Diffusion coefficient of a generalized exclusion process with up to 2 particles a site

Each site of an infinite chain holds 0 to 2 particles. Strings of adjacent sites change at these rates:
10 ⇌ 01: 4 both ways
11 ⇌ 02: 2 both ways
20 ⇌ 11: 2 both ways
21 ⇌ 12: 4 both ways
In equilibrium the sites are independent, and 0, 1, 2 have probabilities 1/7, 2/7, 4/7. Particles are conserved, so there is no gap: if nothing else is conserved, hydrodynamics predicts that a wave of small wave number k relaxes at the rate Dk². Bound the Green–Kubo coefficient D.

Bounds are rounded outwards (lower ones down, upper ones up). Percentages come from the printed bounds, and the one after “at least” is rounded down.

The density is 10/7, and the particle number's variance per site is χ = 26/49. By the Varadhan–Spohn formula, Dχ is the infimum of ΣPc(d + δG)². The sum is over the forward moves, of probability P, rate c and particle displacement d, and δG is the change in any weighted count G of local patterns. G = 0 gives Dχ ≤ (2/49)(4) + (4/49)(2) + (4/49)(2) + (8/49)(4) = 8/7, so D ≤ 28/13.

Upper bounds. Let N count a pattern, with * for any site. Scaling one count optimally removes b²/A, where b = ΣPc·d·δG and A = ΣPc·δG². For G = N(12) − N(21), the flux Pc splits by (d, δG) as (1, −1): 288/2401, (1, 0): 1656/2401, (1, 1): 640/2401, (1, 2): 160/2401. The distinct gains from a pattern of up to 3 sites that contains no 0, alone or less its mirror image:
G | b | A | D ≤
N(12) | 48/343 | 1392/2401 | 2.091
N(112) | 96/2401 | 0.4567 | 2.148
N(122) | 192/2401 | 0.3835 | 2.123
N(12) − N(21) | 96/343 | 32/49 | 1.928
N(112) − N(211) | 192/2401 | 0.2323 | 2.102
N(122) − N(221) | 384/2401 | 0.4189 | 2.039
Together, N(12) − N(21) and N(1*2) − N(2*1) have A = [[1568,−448], [−448,1728]]/2401 and b = (96/343, 0). The weights −A⁻¹b = (−81/175, −3/25) remove b·A⁻¹b, and give D ≤ 1.910.

Lower bounds. Take other reversible rates a, of either sign, on the same moves, such that forward minus backward rates in a window equal h(window less its last site) − h(window less its first). Then ΣPa·δG = 0 for every G, and Cauchy–Schwarz gives Dχ ≥ (ΣPad)²/Σ(Pa²/c).
With each rule padded to 2 sites, take a = −1 for 10→01, 6 for 11→02, 6 for 20→11, 7 for 21→12. Then h = −[1] + 6[2], where brackets test a pattern. So Dχ ≥ (102/49)²/(485/98), and D ≥ 1.650.
With each rule padded to 4 sites, take a = 6 for 0100→0010, 10 for 0101→0011, 4 for 0102→0012, 10 for 1100→1010, 14 for 1101→1011, 8 for 1102→1012, 4 for 2100→2010, 8 for 2101→2011, 2 for 2102→2012, 8 for 0110→0020, 10 for 0111→0021, 13 for 0112→0022, 6 for 1110→1020, 8 for 1111→1021, 11 for 1112→1022, 3 for 2110→2020, 5 for 2111→2021, 8 for 2112→2022, 8 for 0200→0110, 6 for 0201→0111, 3 for 0202→0112, 10 for 1200→1110, 8 for 1201→1111, 5 for 1202→1112, 13 for 2200→2110, 11 for 2201→2111, 8 for 2202→2112, 6 for 0210→0120, 10 for 0211→0121, 9 for 0212→0122, 10 for 1210→1120, 14 for 1211→1121, 13 for 1212→1122, 9 for 2210→2120, 13 for 2211→2121, 12 for 2212→2122. Then h = 6[*1*] + 4[*11] − 2[*12] + 8[*2*] + 2[*21] + 5[*22] − 4[1*1] + 2[1*2] + 4[11*] − 4[111] − 10[112] + 2[12*] + 6[121] − 4[122] + 2[2*1] + 5[2*2] − 2[21*] − 10[211] − 6[212] + 5[22*] − 4[221] − 10[222]. So Dχ ≥ (1188/343)²/(12.06), and D ≥ 1.874.

Optimizing over all patterns, or all such rates, within a window:
sites | independent choices of a | D ≥ | D ≤ | seconds
2 | 2 | 1.650 | 1.928 | <0.01
3 | 2 | 1.650 | 1.9090 | 0.01
4 | 8 | 1.875 | 1.9064 | 0.2
5 | 16 | 1.882 | 1.9059 | 1
6 | 54 | 1.9010 | – | 0.6

So 1.9010 ≤ D ≤ 1.9059, a width of 0.26% of the upper bound. The uncorrelated estimate G = 0 is too high by at least 13%. With the same rates at other densities (a on 5 sites, G on 4):
density | bound from G = 0 | D ≥ | D ≤
26/103 | 2.625 | 2.500 | 2.511
14/19 | 2.055 | 1.738 | 1.767
78/43 | 2.820 | 2.734 | 2.742
666/343 | 3.456 | 3.441 | 3.443